Density-matrix bounds for fluorosilylene (HSiF) as the Si–F bond stretches, (4e, 4o)

The model geometry is Cs, with these bond lengths in Å: Si–F 1.64; Si–H 1.55. Angle: H–Si–F 97°. From there Si–F is set to r = 1.4, 1.64, 2, 2.4, 2.8, 3.3 and 4.1 Å, the pieces moving rigidly. At each point H is the Coulomb Hamiltonian of 4 electrons in the 4 natural orbitals of a ¹A′ CASSCF/def2-SVP solution, with 10 inner orbitals (8 a′, 2 a″) kept full. This finite model is defined by its integrals in double precision, and its lower bounds say nothing about the continuum.

Orbitals at 1.64 Å (Cs labels; main atomic weights; outer means beyond the valence shells):
1 (a′): σ(Si–F); F 2p 74%, Si 3p 10%
2 (a′): on Si; Si 3s 62%, Si 3p 34%
3 (a″): Si 3pπ
4 (a′): partly outer

E(r) is H's lowest singlet eigenvalue, in millihartree (mEh) from −388.771 hartree. The correlation energy will mean its depth below the restricted Hartree–Fock solution of H that is reached from Φ, the closed-shell determinant of these orbitals with most weight in that state. How do the lower bounds hold up along this path, and do MP2 or coupled cluster fall below them?

Energy bounds are rounded outwards (lower ones down, upper ones up), and MP2, CCSD and CCSD(T) energies towards E. The bounds' gaps, and the percentages that follow, come from the printed numbers, and are rounded up where marked ≤.

⟨H⟩ is linear in the one- and two-electron density matrices (the moments), so its minimum under conditions that every state obeys is a lower bound, here certified in interval arithmetic. The minimizing moments are called the optimum. With annihilators a, occupations n = a†a and their total N, ⟨B†B⟩ ≥ 0 for any linear combination B of monomials aa (D), a†a† (Q) or a†a (G). For aaa (T1) or a†aa (T2), the three-electron terms cancel in ⟨B†B + BB†⟩ ≥ 0. The moments are spin-invariant, and obey the sum rules ⟨X(N − 4)⟩ = ⟨XS_z⟩ = 0 for X = 1 or a†a.

Full CI gives the trial state Ψ (¹A′), which is numerically exact, so the gaps below are the lower bounds' own slack.
r | natural occupations | weight of Φ | correlation energy | E ≤
1.4 Å | 1.99 1.92 0.08 0.01 | 0.96 | 33.2 | 12.738
1.64 Å | 1.99 1.92 0.08 0.01 | 0.95 | 37.6 | −37.896
2 Å | 1.97 1.92 0.08 0.03 | 0.95 | 45.4 | 3.964
2.4 Å | 1.94 1.91 0.08 0.07 | 0.92 | 58.2 | 67.631
2.8 Å | 1.93 1.76 0.24 0.07 | 0.85 | 85.3 | 110.869
3.3 Å | 1.94 1.44 0.56 0.06 | 0.70 | 136 | 134.343
4.1 Å | 1.94 1.13 0.87 0.06 | 0.55 | 196 | 142.389

Lower bounds, with each gap as a share of the correlation energy:
r | DQ | DQG | DQG+T1 | DQG+T1+T2
1.4 Å | 7.28 (16%) | 12.581 (0.47%) | 12.735 (0.0090%) | 12.737 (≤ 0.0031%)
1.64 Å | −43.84 (16%) | −38.004 (0.29%) | −37.898 (≤ 0.0054%) | −37.897 (≤ 0.0027%)
2 Å | −3.62 (17%) | 3.698 (0.59%) | 3.960 (0.0088%) | 3.963 (≤ 0.0023%)
2.4 Å | 56.75 (19%) | 66.999 (1.1%) | 67.624 (0.012%) | 67.630 (≤ 0.0018%)
2.8 Å | 100.98 (12%) | 109.967 (1.1%) | 110.849 (0.023%) | 110.868 (≤ 0.0012%)
3.3 Å | 124.94 (6.9%) | 133.667 (0.50%) | 134.293 (0.037%) | 134.341 (≤ 0.0015%)
4.1 Å | 133.02 (4.8%) | 141.548 (0.43%) | 142.348 (0.021%) | 142.388 (≤ 0.00052%)
mean seconds | 0.03 | 0.06 | 0.09 | 0.2

Next is the DQG optimum, uncertified. An eigenvalue is the least value of a condition's mean square over B with coefficients of norm 1 (– if above −10⁻⁵).
r | DQG gap | largest difference from Ψ's occupations | T1 eigenvalue | T2 eigenvalue | gap closed by T1
1.4 Å | 0.157 | 0.0006 | −0.00030 | −0.00084 | 98%
1.64 Å | 0.108 | 0.0005 | −0.00029 | −0.00045 | 98%
2 Å | 0.266 | 0.0012 | −0.0011 | −0.0017 | 98%
2.4 Å | 0.632 | 0.0035 | −0.0031 | −0.0045 | 99%
2.8 Å | 0.902 | 0.0061 | −0.0042 | −0.0068 | 98%
3.3 Å | 0.676 | 0.0051 | −0.0052 | −0.0080 | 93%
4.1 Å | 0.841 | 0.018 | −0.020 | −0.024 | 95%

At 1.64 Å, Ψ has the leading weights |2200⟩ 0.955, |2020⟩ 0.038, |0202⟩ 0.0058 (digits are occupations of that point's natural orbitals, in order). The DQG optimum violates T1, for example on orbitals 2 [on Si], 3 [Si 3pπ] and 4 [partly outer]. Take B₁ = a₃↑a₂↓a₂↑ and B₂ = a₄↑a₃↑a₂↓ (braces are anticommutators).
rounded mean of | Ψ | DQG
{B₁†, B₁} = n₂↑n₂↓n₃↑ + (1−n₂↑)(1−n₂↓)(1−n₃↑) = 1 − n₂↑ − n₂↓ − n₃↑ + n₂↑n₂↓ + n₂↑n₃↑ + n₂↓n₃↑ | 0.00010 | 0.00010
{B₂†, B₂} = n₂↓n₃↑n₄↑ + (1−n₂↓)(1−n₃↑)(1−n₄↑) | 0.00001 | 0.00001
{B₁†, B₂} = [n₂↓n₃↑ − (1−n₂↓)(1−n₃↑)]a†₂↑a₄↑ = −(1 − n₂↓ − n₃↑)a†₂↑a₄↑ | 0.00000 | −0.00015
In the last column the cross term's size exceeds the Cauchy–Schwarz limit √(0.00010×0.00001) = 0.00003. For B = B₁ + B₂, ⟨B†B + BB†⟩ = 0.00010 + 0.00001 − 2×0.00015 = −0.00019, against 0.00011 in Ψ. Alone, this 2×2 block gives E ≥ −37.999, closing 4.6% of the gap.

At 2.8 Å, where the DQG gap is largest in mEh, Ψ has the leading weights |2200⟩ 0.851, |2020⟩ 0.113, |0202⟩ 0.026. The DQG optimum violates T1, for example on orbitals 1 [on Si], 2 [σ(Si–F)] and 3 [σ*(Si–F)]. Take B₁ = a₃↑a₂↓a₂↑ and B₂ = a₃↑a₂↑a₁↓.
rounded mean of | Ψ | DQG
{B₁†, B₁} = n₂↑n₂↓n₃↑ + (1−n₂↑)(1−n₂↓)(1−n₃↑) = 1 − n₂↑ − n₂↓ − n₃↑ + n₂↑n₂↓ + n₂↑n₃↑ + n₂↓n₃↑ | 0.0011 | 0.0020
{B₂†, B₂} = n₁↓n₂↑n₃↑ + (1−n₁↓)(1−n₂↑)(1−n₃↑) | 0.0026 | 0.0020
{B₁†, B₂} = −[n₂↑n₃↑ − (1−n₂↑)(1−n₃↑)]a†₂↓a₁↓ = (1 − n₂↑ − n₃↑)a†₂↓a₁↓ | −0.0011 | −0.0035
In the last column the cross term's size exceeds the Cauchy–Schwarz limit √(0.0020×0.0020) = 0.0020. For B = B₁ + B₂, ⟨B†B + BB†⟩ = 0.0020 + 0.0020 − 2×0.0035 = −0.0030, against 0.0015 in Ψ. Alone, this 2×2 block gives E ≥ 110.016, closing 5.4% of the gap.

At 4.1 Å, Ψ has the leading weights |2200⟩ 0.549, |2020⟩ 0.419, |0202⟩ 0.018. The DQG optimum violates T1, for example on orbitals 1 [on Si], 2 [σ(Si–F)], 3 [σ*(Si–F)] and 4 [Si 3pπ]. Take B₁ = a₄↑a₂↑a₁↓ and B₂ = a₄↑a₃↓a₁↑.
rounded mean of | Ψ | DQG
{B₁†, B₁} = n₁↓n₂↑n₄↑ + (1−n₁↓)(1−n₂↑)(1−n₄↑) = 1 − n₁↓ − n₂↑ − n₄↑ + n₁↓n₂↑ + n₁↓n₄↑ + n₂↑n₄↑ | 0.000 | 0.001
{B₂†, B₂} = n₁↑n₃↓n₄↑ + (1−n₁↑)(1−n₃↓)(1−n₄↑) | 0.000 | 0.000
{B₁†, B₂} = [n₄↑ + (1−n₄↑)]a†₁↓a†₂↑a₃↓a₁↑ = a†₁↓a†₂↑a₃↓a₁↑ | 0.000 | 0.012
In the last column B₂ has a mean square of about zero, which by Cauchy–Schwarz leaves no room for such a cross term. For B = B₁ − B₂, ⟨B†B + BB†⟩ = 0.001 + 0.000 − 2×0.012 = −0.023, against 0.000 in Ψ. Alone, this 2×2 block gives E ≥ 142.253, closing 84% of the gap.

MP2, CCSD (iterated from the CISD amplitudes) and CCSD(T) are floating-point values for the same H, on the restricted Hartree–Fock solution that Φ relaxes to. A value below a lower bound is marked with the first rung that shows it. A ? means that the printed bounds do not decide. Unmarked values lie above E.
r | HOMO–LUMO gap (hartree) | MP2 | CCSD | CCSD(T)
1.4 Å | 0.54 | 26.5 | 12.813 | 12.765
1.64 Å | 0.54 | −22.3 | −37.836 | −37.873
2 Å | 0.53 | 22.9 | 4.062 | 4.004
2.4 Å | 0.50 | 92.1 | 67.750 | 67.683
2.8 Å | 0.43 | 148.0 | 110.927 | 110.900
3.3 Å | 0.28 | 193.2 | 134.270 < DQG+T1 | 134.341 ?
4.1 Å | 0.17 | 202.2 | 142.353 < DQG+T1+T2 | 142.431
CCSD is below this H's exact energy at 3.3 Å and 4.1 Å, at 3.3 Å by at least 134.341 − 134.270 = 0.071 mEh (0.052% of the correlation energy).

One point's lower bound and another's upper bound enclose E(4.1 Å) − E(1.64 Å), which the trial energies put at 180.285.
conditions | at least | at most | width over that
DQG | 141.548 − (−37.896) = 179.444 | 142.389 − (−38.004) = 180.393 | 0.53%
DQG+T1 | 142.348 − (−37.896) = 180.244 | 142.389 − (−37.898) = 180.287 | 0.024%
DQG+T1+T2 | 142.388 − (−37.896) = 180.284 | 142.389 − (−37.897) = 180.286 | 0.0011%
DQ proves that 1.64 Å is the lowest of these points in this orbital space.